Replacing the long-range repulsion in an acyclic C₁₀H₁₂ hydrocarbon by a short-range lower bound

The molecule is C₁₀H₁₂, with the SMILES C=CC=CC(C=C)=CC=C. Its 10 carbons, numbered in that order, have one π orbital each, and the nine bonds are 1–2–…–7, 8–9–10 and 5–8. The Hamiltonian is H = −t Σ hᵢⱼ + U Σ nᵢ↑nᵢ↓ + Σ Vᵢⱼ(nᵢ − 1)(nⱼ − 1), where hᵢⱼ = Σσ (c†ᵢσ cⱼσ + h.c.) hops along a bond. Here t = 2.4 eV and U = 8 eV. The geometry is idealized as flat, with bonds of 1.4 Å and 120° angles; 1–2–3–4, 2–3–4–5, 3–4–5–6, 8–5–6–7, 4–5–8–9 and 5–8–9–10 are trans. The last sum has each pair of atoms once. At r Å apart, Vᵢⱼ is the screened form U/(2√(1 + 0.6117r²)) rounded to 0.01 eV, which at the shortest distances gives 2.70 eV at 1.40 Å, 1.87 eV at 2.42 Å and 1.66 eV at 2.80 Å.

E₀ is the lowest energy of this finite Pariser–Parr–Pople model with 10 π electrons. How much of the repulsion can a short-range model keep, while staying below it as an operator?

Bounds are rounded outwards (lower ones down, upper ones up), and the uniform repulsion W is rounded down. Errors come from the printed numbers.

Up to one-body terms the repulsion is ½Σᵢⱼ Vᵢⱼnᵢnⱼ, with Vᵢᵢ = U. Some of its rows are:
atom 1: 8.00, 2.70, 1.87, 1.31, 1.02, 0.82, 0.78, 0.98, 0.78, 0.72
atom 2: 2.70, 8.00, 2.70, 1.87, 1.31, 1.02, 0.98, 1.16, 0.89, 0.78
atom 3: 1.87, 2.70, 8.00, 2.70, 1.87, 1.31, 1.16, 1.66, 1.16, 0.98
atom 4: 1.31, 1.87, 2.70, 8.00, 2.70, 1.87, 1.66, 1.87, 1.31, 1.02
atom 5: 1.02, 1.31, 1.87, 2.70, 8.00, 2.70, 1.87, 2.70, 1.87, 1.31
atom 6: 0.82, 1.02, 1.31, 1.87, 2.70, 8.00, 2.70, 1.87, 1.66, 1.16
atom 7: 0.78, 0.98, 1.16, 1.66, 1.87, 2.70, 8.00, 1.31, 1.16, 0.89
atom 8: 0.98, 1.16, 1.66, 1.87, 2.70, 1.87, 1.31, 8.00, 2.70, 1.87

Put xᵢ = nᵢ − 1, so that Σxᵢ = 0; all eigenvalues below are on such neutral vectors. If V − W is positive semidefinite on them, dropping ½x·(V − W)x can only lower the energy. This is Onsager's argument, and it leaves the repulsion W and a one-body potential. The simpler model's ground state, tried in the full H, also gives an upper bound. A uniform on-site W can be as large as V's least eigenvalue, 4.659 eV, whose charge pattern is (0.03, −0.10, 0.25, −0.39, 0.62, −0.37, 0.17, −0.40, 0.24, −0.07). With W = 4.65 eV, the dropped term's mean in H's numerical ground state is spread over V's eigenvectors as follows.

eigenvalue v | ⟨x²⟩ along it | ½(v − 4.65)⟨x²⟩
4.659 | 0.5637 | 0.003
4.927 | 0.5098 | 0.071
5.015 | 0.4718 | 0.086
5.246 | 0.4768 | 0.142
5.468 | 0.4225 | 0.173
6.131 | 0.2532 | 0.187
7.219 | 0.1456 | 0.187
8.736 | 0.0892 | 0.182
10.312 | 0.0478 | 0.135

A small semidefinite program then chooses, for each of three ranges, a W that is positive semidefinite on neutral vectors and makes that mean nearly least, and V − W ⪰ 0 is checked exactly after rounding. The table has each entry where some W isn't 0.

atom or pair | V | W on-site | W up to one bond | W up to two bonds
1 | 8.00 | 5.57 | 6.48 | 7.40
2 | 8.00 | 4.62 | 5.74 | 6.99
3 | 8.00 | 4.47 | 5.14 | 6.27
4 | 8.00 | 5.12 | 5.36 | 5.33
5 | 8.00 | 3.88 | 5.38 | 5.94
6 | 8.00 | 4.92 | 5.41 | 6.18
7 | 8.00 | 5.14 | 5.75 | 6.82
8 | 8.00 | 5.40 | 5.29 | 5.95
9 | 8.00 | 3.82 | 5.81 | 5.91
10 | 8.00 | 6.25 | 6.35 | 6.37
1–2 | 2.70 | 0 | 0.93 | 1.96
2–3 | 2.70 | 0 | 0.28 | 1.48
3–4 | 2.70 | 0 | 0.25 | 0.63
4–5 | 2.70 | 0 | 0.44 | 0.58
5–6 | 2.70 | 0 | 0.36 | 0.91
5–8 | 2.70 | 0 | 0.37 | 0.74
6–7 | 2.70 | 0 | 0.41 | 1.34
8–9 | 2.70 | 0 | 0.37 | 0.86
9–10 | 2.70 | 0 | 0.95 | 0.98
1–3 | 1.87 | 0 | 0 | 0.92
2–4 | 1.87 | 0 | 0 | 0.23
3–5 | 1.87 | 0 | 0 | 0.14
4–6 | 1.87 | 0 | 0 | 0.07
4–8 | 1.87 | 0 | 0 | −0.04
5–7 | 1.87 | 0 | 0 | 0.44
5–9 | 1.87 | 0 | 0 | 0.17
6–8 | 1.87 | 0 | 0 | 0.13
8–10 | 1.87 | 0 | 0 | 0.39

Each interacting model's energy is certified by Barta's inequality in Lieb's cone of spin-reflection-positive states, in about 0.4 s. The best determinant found, which breaks spin symmetry with |n↑ − n↓| up to 0.65, gives −15.760 eV, which is 2.077 eV above the last row's upper bound. Errors are measured from that bound, as shares of this correlation energy.

W | largest eigenvalue of V − W | dropped term's mean in H's state | Σ⟨nᵢ↑nᵢ↓⟩ in the simpler model | E₀ ≥ | E₀ ≤ | lower bound's error
none (Hartree) | 10.31 | 8.096 | 2.50 | −28.721 | −14.930 | 524%
uniform on-site | 5.66 | 1.166 | 1.65 | −19.104 | −17.721 | 61%
on-site | 5.48 | 0.856 | 1.59 | −18.767 | −17.753 | 45%
up to one bond | 3.70 | 0.410 | 1.55 | −18.268 | −17.815 | 21%
up to two bonds | 1.90 | 0.237 | 1.52 | −18.080 | −17.831 | 12%
all of V | 0.00 | 0.000 | 1.49 | −17.838 | −17.837 | –

Cutting V off in the fluctuations x, while keeping the one-body potential, isn't safe. Taking U alone or U and the bonds' Vᵢⱼ as W leaves least eigenvalues of −3.34 and −3.49 eV in V − W, and gives energies of about −14.506 and −17.704 eV, both above E₀.